Ground-state bootstrap of a double well coupled to three harmonic modes

On the whole of ℝ⁴, with ħ = 1, H = ½(p_x² + p_y² + p_z² + p_w²) + V and
  V = 0.25(x² − 1)² + (y − x²/2)² + 2(z − y)² + (w − x²/2)².
Bound the ground energy E₀ on both sides.

Bounds, including derived ones, are rounded outwards (lower ones down, upper ones up). Widths and growth factors come from the printed numbers, and keep two significant digits.

Expanded, V = 0.75x⁴ − x²y − x²w − 0.5x² + 3y² − 4yz + 2z² + w² + 0.25. The ground state is invariant under x → −x. The partial derivatives of V are
  V_x = 3x³ − 2xy − 2xw − x
  V_y = −x² + 6y − 4z
  V_z = −4y + 4z
  V_w = −x² + 2w
Stationarity, ⟨[H, O]⟩ = 0, gives
  O = xp_x: ⟨p_x²⟩ = 3⟨x⁴⟩ − 2⟨x²y⟩ − 2⟨x²w⟩ − ⟨x²⟩
  O = yp_y: ⟨p_y²⟩ = −⟨x²y⟩ + 6⟨y²⟩ − 4⟨yz⟩
  O = zp_z: ⟨p_z²⟩ = −4⟨yz⟩ + 4⟨z²⟩
  O = wp_w: ⟨p_w²⟩ = −⟨x²w⟩ + 2⟨w²⟩
  O = p_y: −⟨x²⟩ + 6⟨y⟩ − 4⟨z⟩ = 0
  O = p_z: −4⟨y⟩ + 4⟨z⟩ = 0
So E₀ = ⟨ε⟩, with ε = 2.25x⁴ − 2.5x²y − 2.5x²w − x² + 6y² − 8yz + 4z² + 2w² + 0.25.

Every state has ⟨O†O⟩ ≥ 0, and the ground state also has ⟨O†[H, O]⟩ ≥ 0, as O cannot lower its energy. For O = ∂_x + W, with a polynomial W, these are ⟨P⟩ ≥ 0 and ⟨N⟩ ≥ 0, where
  P = xV_x + W² − W_x, N = ½V_xx − 2WV_x + 0.5|∇W|², and likewise in the other variables.

From below:
  O = ∂_x + 0.4x: P₁ = 3x⁴ − 2x²y − 2x²w − 0.84x² − 0.4
  O = ∂_y + 2.2y − z − 0.6x²: P₂ = 0.36x⁴ − 3.64x²y + 1.2x²z + 10.84y² − 8.4yz + z² − 2.2
  O = ∂_z − y + 1.7z − 0.4x²: P₃ = 0.16x⁴ + 0.8x²y − 1.36x²z + y² − 7.4yz + 6.89z² − 1.7
  O = ∂_w + 1.4w − 0.7x²: P₄ = 0.49x⁴ − 2.96x²w + 3.96w² − 1.4
  ε − 0.5P₁ − 0.5P₂ − 0.5P₃ − 0.5P₄ = 0.245x⁴ − 0.08x²y + 0.08x²z − 0.02x²w − 0.58x² + 0.08y² − 0.1yz + 0.055z² + 0.02w² + 3.1
This equals 2.69 + vᵀGv, where the positive pivots of G's Gaussian elimination show that it is a sum of squares:
  v = (w, z, y, x², 1), G = [0.02, 0, 0, −0.01, 0; 0, 0.055, −0.05, 0.04, 0; 0, −0.05, 0.08, −0.04, 0; −0.01, 0.04, −0.04, 0.245, −0.29; 0, 0, 0, −0.29, 0.41], pivots ≈ 0.020, 0.055, 0.035, 0.21, 0.011
Hence E₀ ≥ 2.69.

Give weight 1 to x and weight 2 to y, z, w and each momentum. Both conditions, for all O up to a total weight, and stationarity, for products of two such O, form a semidefinite program in the moments. Its least and greatest ⟨H⟩ bound E₀, and its duals are checked exactly. The width between the bounds is relative to the zero-point energy, E₀ − min V ≈ 3.24.

constraints | free moments | lower | upper | width | seconds
⟨V⟩ with position moments only | 14 | 0 | none | — | 0.01
weight 2, without ⟨O†[H, O]⟩ ≥ 0 | 8 | 2.79 | none | — | 0.02
weight 2 (10 operators) | 8 | 2.79 | 3.78 | 0.31 | 0.04
weight 3 (18 operators) | 24 | 3.2303 | 3.335 | 0.032 | 0.08
weight 4 (54 operators) | 62 | 3.237529 | 3.237628 | 3.1×10⁻⁵ | 1
weight 5 (90 operators) | 172 | 3.23755186 | 3.23755240 | 1.7×10⁻⁷ | 12

Trial states give E₀ ≤ 3.54 (Hartree product) and E₀ ≤ 3.2375561 (20 oscillator states a variable). The bootstrap's upper bound passes the first at weight 3.

With constraints left out at weight 4, each bound's distance from the opposite end of the best interval, [3.23755186, 3.23755240], grows by the factor in brackets:

restriction | lower | upper
momenta appear in no product | 3.216 (×920) | 3.71 (×6200)
no O above weight 2 mixes variables | 3.206 (×1300) | 3.37 (×1700)
⟨O†[H, O]⟩ ≥ 0 only to weight 3, stationarity kept | 3.2351 (×100) | 3.329 (×1200)
no O of weight 4 acts on y | 3.23744 (×4.8) | 3.2391 (×20)
no O of weight 4 acts on z | 3.237456 (×4.1) | 3.2389 (×18)

The same constraints bound other means. The further columns are uncertified.

mean of | certified at weight 4 | a loose optimum at weight 2, without ⟨O†[H, O]⟩ ≥ 0 | Hartree product state
y | [0.25238, 0.25244] | 0.59 | 0.22
z | [0.25238, 0.25244] | 0.59 | 0.22
w | [0.25238, 0.25244] | 0.59 | 0.22
x² | [0.50476, 0.50488] | 1.18 | 0.44
y² | [0.38872, 0.38875] | 0.65 | 0.25
z² | [0.47479, 0.47482] | 0.74 | 0.30
w² | [0.44215, 0.44218] | 0.70 | 0.40
x²y² | [0.24110, 0.24118] | not fixed | 0.11
zw | [0.08348, 0.08351] | 0.35 | 0.049

O = x + 0.25xy + 0.2xz + 0.3xw − 0.12x³ has zero mean, ⟨O[H, O]⟩ ≤ 0.6122 and ⟨O²⟩ ≥ 0.6926, so E₁ − E₀ ≤ 0.884 (diagonalization gives 0.853). The variance of w is at least 0.378, so the dipole sum rule makes its polarizability at least 4 × 0.378² ≥ 0.571. The harmonic approximation min V + ½Σω, with min V ≈ 0 and ω ≈ 0.60, 1.20, 2.51, 3.15, gives 3.73, which is provably too high.